Ground-state bootstrap of three planar rotors with ferromagnetic coupling

The angles φⱼ have period 2π, and nⱼ = −i ∂/∂φⱼ has no cut-off. H = n₁² + n₂² + n₃² + V, with
  V = 2 cos φ₁ + 2 cos φ₂ + 2 cos φ₃ − 0.5 cos(φ₁ − φ₃) − 0.5 cos(φ₂ − φ₃).
Bound the ground energy E₀ on both sides.

Bounds, including derived ones, are rounded outwards (lower ones down, upper ones up). Gaps and growth factors come from the printed numbers.

The ground state is invariant under (φ₁, φ₂, φ₃) → (−φ₁, −φ₂, −φ₃) and (φ₁, φ₂) → (φ₂, φ₁). For an angle θ, write i[H, θ] = 2κm with [θ, m] = i, and V′ = i[m, V]. The stationarity of m sin tθ is the recursion 2κt⟨m cos tθ m⟩ = ⟨V′ sin tθ⟩ − ½κt³⟨cos tθ⟩. For instance, at t = 1:
  θ = φ₁: κ = 1, m = n₁, V′ = −2 sin φ₁ + 0.5 sin(φ₁ − φ₃)
    ⟨m cos θ m⟩ = −0.5 − 0.25⟨cos φ₁⟩ + 0.125⟨cos φ₃⟩ + 0.5⟨cos 2φ₁⟩ − 0.125⟨cos(2φ₁ − φ₃)⟩
  θ = φ₁ − φ₃: κ = 2, m = 0.5n₁ − 0.5n₃, V′ = −sin φ₁ + sin φ₃ + 0.5 sin(φ₁ − φ₃) + 0.25 sin(φ₂ − φ₃)
    ⟨m cos θ m⟩ = (2 − 4⟨cos φ₁⟩ − 4⟨cos φ₃⟩ − 8⟨cos(φ₁ − φ₃)⟩ + ⟨cos(φ₁ − φ₂)⟩ + 4⟨cos(2φ₁ − φ₃)⟩ + 4⟨cos(φ₁ − 2φ₃)⟩ − 2⟨cos(2φ₁ − 2φ₃)⟩ − ⟨cos(φ₁ + φ₂ − 2φ₃)⟩)/32
  θ = φ₃: κ = 1, m = n₃, V′ = −2 sin φ₃ − 0.5 sin(φ₁ − φ₃) − 0.5 sin(φ₂ − φ₃)
    ⟨m cos θ m⟩ = −0.5 + 0.125⟨cos φ₁⟩ + 0.125⟨cos φ₂⟩ − 0.25⟨cos φ₃⟩ + 0.5⟨cos 2φ₃⟩ − 0.125⟨cos(φ₁ − 2φ₃)⟩ − 0.125⟨cos(φ₂ − 2φ₃)⟩

For a real periodic F, H is the local energy ε = (H exp F)/exp F plus a positive form in the operators ∂ⱼ − ∂ⱼF. Take
  F = −0.9 cos φ₁ − 0.9 cos φ₂ − 0.9 cos φ₃ + 0.1 cos(φ₁ − φ₃) + 0.1 cos(φ₂ − φ₃)
  ∂₁F = 0.9 sin φ₁ − 0.1 sin(φ₁ − φ₃)
  ∂₂F = 0.9 sin φ₂ − 0.1 sin(φ₂ − φ₃)
  ∂₃F = 0.9 sin φ₃ + 0.1 sin(φ₁ − φ₃) + 0.1 sin(φ₂ − φ₃)
  ε = −1.235 + 1.19 cos φ₁ + 1.19 cos φ₂ + 1.28 cos φ₃ + 0.405 cos 2φ₁ − 0.3 cos(φ₁ − φ₃) − 0.01 cos(φ₁ − φ₂) + 0.405 cos 2φ₂ − 0.3 cos(φ₂ − φ₃) + 0.405 cos 2φ₃ − 0.09 cos(2φ₁ − φ₃) − 0.09 cos(φ₁ − 2φ₃) − 0.09 cos(2φ₂ − φ₃) − 0.09 cos(φ₂ − 2φ₃) + 0.01 cos(2φ₁ − 2φ₃) + 0.01 cos(φ₁ + φ₂ − 2φ₃) + 0.01 cos(2φ₂ − 2φ₃)
A sum of squares proves ε ≥ −4.16, so E₀ ≥ −4.16.

At level L, an operator O combines products of up to L of V's exponentials, and of up to L − 1 with one nⱼ. Every state has ⟨O†O⟩ ≥ 0, and the ground state is stationary and has ⟨O†[H, O]⟩ ≥ 0 too. The least and greatest ⟨H⟩ that they allow bound E₀, by exactly checked semidefinite duals. The gap is from the lower bound to the best trial energy, relative to the zero-point energy, E₀ − min V ≈ 3.20.

L | operators | lower, from ⟨O†O⟩ alone | lower | upper | gap | seconds
1 | 14 | −4.15 | −4.08 | none | 0.087 | 0.1
2 | 78 | −3.832 | −3.8091 | −3.09 | 0.0020 | 3

Trial states give E₀ ≤ −3.790 (a product state) and E₀ ≤ −3.8028 (all |nⱼ| ≤ 9). With constraints left out at level 2:

restriction | lower | distance from the best trial energy grows by
no exponential multiplies an nⱼ | −3.874 | ×11
no product of two exponentials | −3.843 | ×6.4
no new operator uses φ₁ or φ₂ | −3.838 | ×5.6
no new operator uses φ₁ − φ₃ or φ₂ − φ₃ | −3.8110 | ×1.3
no new operator uses φ₃ | −3.818 | ×2.4

The constraints bound other means too. The last two columns are uncertified.

mean of | certified at level 2, with ⟨H⟩ ≤ the trial energy | an optimum of ⟨O†O⟩ ≥ 0 at level 1 | product state
cos(φ₁ − φ₃) | [0.622, 0.633] | 0.64 | 0.60
cos φ₁ | [−0.7722, −0.7628] | −0.77 | −0.77
cos φ₃ | [−0.787, −0.776] | −0.79 | −0.79
n₁² | [0.462, 0.485] | 0.37 | 0.47
n₁n₂ | [−0.007, 0.004] | −0.0019 | 0 within 10⁻⁴
n₃² | [0.501, 0.528] | 0.41 | 0.52

O = −sin φ₁ − sin φ₂ − sin φ₃ has zero mean, ⟨O[H, O]⟩ ≤ 2.05 and ⟨O²⟩ ≥ 1.05, so E₁ − E₀ ≤ 1.953 (diagonalization gives 1.768). Second-order perturbation theory gives −6.13, which is provably too low. The harmonic approximation min V + ½Σω, with min V ≈ −7 and ω ≈ 2, 2.24, 2.65, gives −3.555, which is provably too high.